The ground-state spin of Ni₁₁ as a ring of 11 with second-neighbour bonds

All 11 sites are Ni²⁺ (s = 1). H = Σ J Sᵢ·Sⱼ over 22 bonds (model values, cm⁻¹):
J = 12 on 1–3, 1–10, 2–4, 2–11, 3–5, 4–6, 5–7, 6–8, 7–9, 8–10, 9–11
J = −4 on 1–2, 1–11, 2–3, 3–4, 4–5, 5–6, 6–7, 7–8, 8–9, 9–10, 10–11
Without diagonalizing, which total spin from 0 to 11 has the least energy E(S)? M is the total Sᶻ.

Bounds are rounded outwards (lower ones down, upper ones up) unless marked “about”. Differences and the percentage come from the printed bounds.

Lieb–Mattis fails on the loop 1–2–3–1, with its 1 antiferromagnetic bond. A best collinear state turns 2, 3, 6, 7, 10 down and frustrates 1–2, 3–4, 5–6, 7–8, 9–10, 9–11, 10–11, for an energy −176 + 2×36 = −104 and |M| = 1.

S(A) sums the spins on the sites A, and a ⊗ b → c gives the sizes of two spins and of their sum. In a coupled state Sᵢ acts as gᵢS(A) (projection theorem), with g = 1 at first. Joining A to B adds the energy K times the product S(A)·S(B), where K = Σ J gᵢgⱼ over the bonds between them:
  Align S(2,6) to 2: g = 1/2.
  Align S(3,10) to 2: g = 1/2.
  Align S(7,11) to 2: g = 1/2.
  S(2,6) with S₄, 2 ⊗ 1 → 1: product (2 − 6 − 2)/2 = −3, K = 2×12×(1/2) = 12, energy −36; g scales by (6 − 3)/2 = 3/2 and −1/2.
  S₁ with S(3,10), 1 ⊗ 2 → 1: product (2 − 2 − 6)/2 = −3, K = 2×12×(1/2) = 12, energy −36; g scales by (2 − 3)/2 = −1/2 and 3/2.
  S(2,4,6) with S₈, 1 ⊗ 1 → 1: product (2 − 2 − 2)/2 = −1, K = 12×(3/4) = 9, energy −9; g scales by 1/2 and 1/2.
  S(2,4,6,8) with S₅, 1 ⊗ 1 → 2: product (6 − 2 − 2)/2 = 1, K = −4×(−1/4) − 4×(3/8) = −0.5, energy −0.5; g scales by 1/2 and 1/2.
  S(7,11) with S₉, 2 ⊗ 1 → 1: product (2 − 6 − 2)/2 = −3, K = 2×12×(1/2) = 12, energy −36; g scales by (6 − 3)/2 = 3/2 and −1/2.
  S(1,3,10) with S(7,9,11), 1 ⊗ 1 → 2: product (6 − 2 − 2)/2 = 1, K = −2×4×(−1/2)×(3/4) − 4×(3/4)×(3/4) = 0.75, energy 0.75; g scales by 1/2 and 1/2.
  S(1,3,7,9,10,11) with S(2,4,5,6,8), 2 ⊗ 2 → 0: product (0 − 6 − 6)/2 = −6, K = 197/32, energy −36.9375.
So min E ≤ −3×36 − 9 − 0.5 + 0.75 − 36.9375 = −153.6875, with S = 0. A matrix-product state certifies E(0) ≤ −181.51. Any sector with a lower bound above that is out.

Split H − 48M into solvable pieces, whose minima add up to a lower bound. M′ is a piece's own M:
  −4 S₁·S₂ is least at 1 ⊗ 1 → 2: 4×(−1) = −4; likewise S₁·S₁₁, S₂·S₃, S₃·S₄, S₄·S₅, S₅·S₆, S₆·S₇, S₇·S₈, S₈·S₉, S₉·S₁₀ and S₁₀·S₁₁
  12 S₁·S₃ − 24M′ is least at 1 ⊗ 1 → 1: 12×(−1) − 24×1 = −36; likewise S₁·S₁₀, S₂·S₄, S₂·S₁₁, S₃·S₅, S₄·S₆, S₅·S₇, S₆·S₈, S₇·S₉, S₈·S₁₀ and S₉·S₁₁
The pieces' fields total 2×24 = 48 on every site. The sum is −11×4 − 11×36 = −440, so at M = S, E(S) ≥ −440 + 48S. That reaches −181.51 at S ≈ 5.39, and excludes S ≥ 6.

A moment bound minimizes ⟨H⟩ requiring only ⟨O†O⟩ ≥ 0 for spin polynomials O of a given degree (at degree 3, scalars and vectors on connected sites), and that S² acts as S(S+1) in the moments used. Optimality adds two facts about a sector's lowest state: ⟨[H, Sᵢ·Sⱼ×Sₖ]⟩ = 0, and ⟨[O, [H, O]]⟩ ≥ 0 for O = Σ c Sᵢ·Sⱼ. Certified bounds on E(S) (costs are for S = 0), with a dash where one wasn't run:
S | multiplets | degree 1 (5 moments, <0.1 s) ≥ | degree 2 (95, <0.1 s) ≥ | + optimality (95, 0.2 s) ≥ | + degree 3 (629, 2 s) ≥ | trial ≤
0 | 1585 | −240.79 | −183.58 | −183.25 | −181.87 | −181.51
1 | 4213 | −237.34 | −179.99 | −179.45 | −177.57 | −172.98
2 | 5500 | −230.45 | −172.15 | – | – | –
3 | 5313 | −220.12 | −159.35 | – | – | –
4 | 4125 | −206.34 | −141.63 | – | – | –
5 | 2640 | −189.12 | −119.89 | – | – | –
The spins not listed are already excluded.

Degree 1 removes none; degree 2 removes S = 1 to 5. E(0) is enclosed to 0.36 cm⁻¹ (0.20% of 181.51). So the ground state has S = 0, and not the collinear 1. The lowest level of another spin lies between −177.57 + 181.51 = 3.94 and −172.98 + 181.87 = 8.89 cm⁻¹ higher. In H − hM, no higher spin crosses before h = 3.94 cm⁻¹, about 4.2 T at g = 2 (0.9337 cm⁻¹ per tesla).

Uncertified, symmetrized ⟨Sᵢ·Sⱼ⟩ at S = 0 in the last relaxation (trial state in brackets), for one bond of each symmetry class: −0.03 (−0.03) on 1–2, −1.39 (−1.38) on 1–3.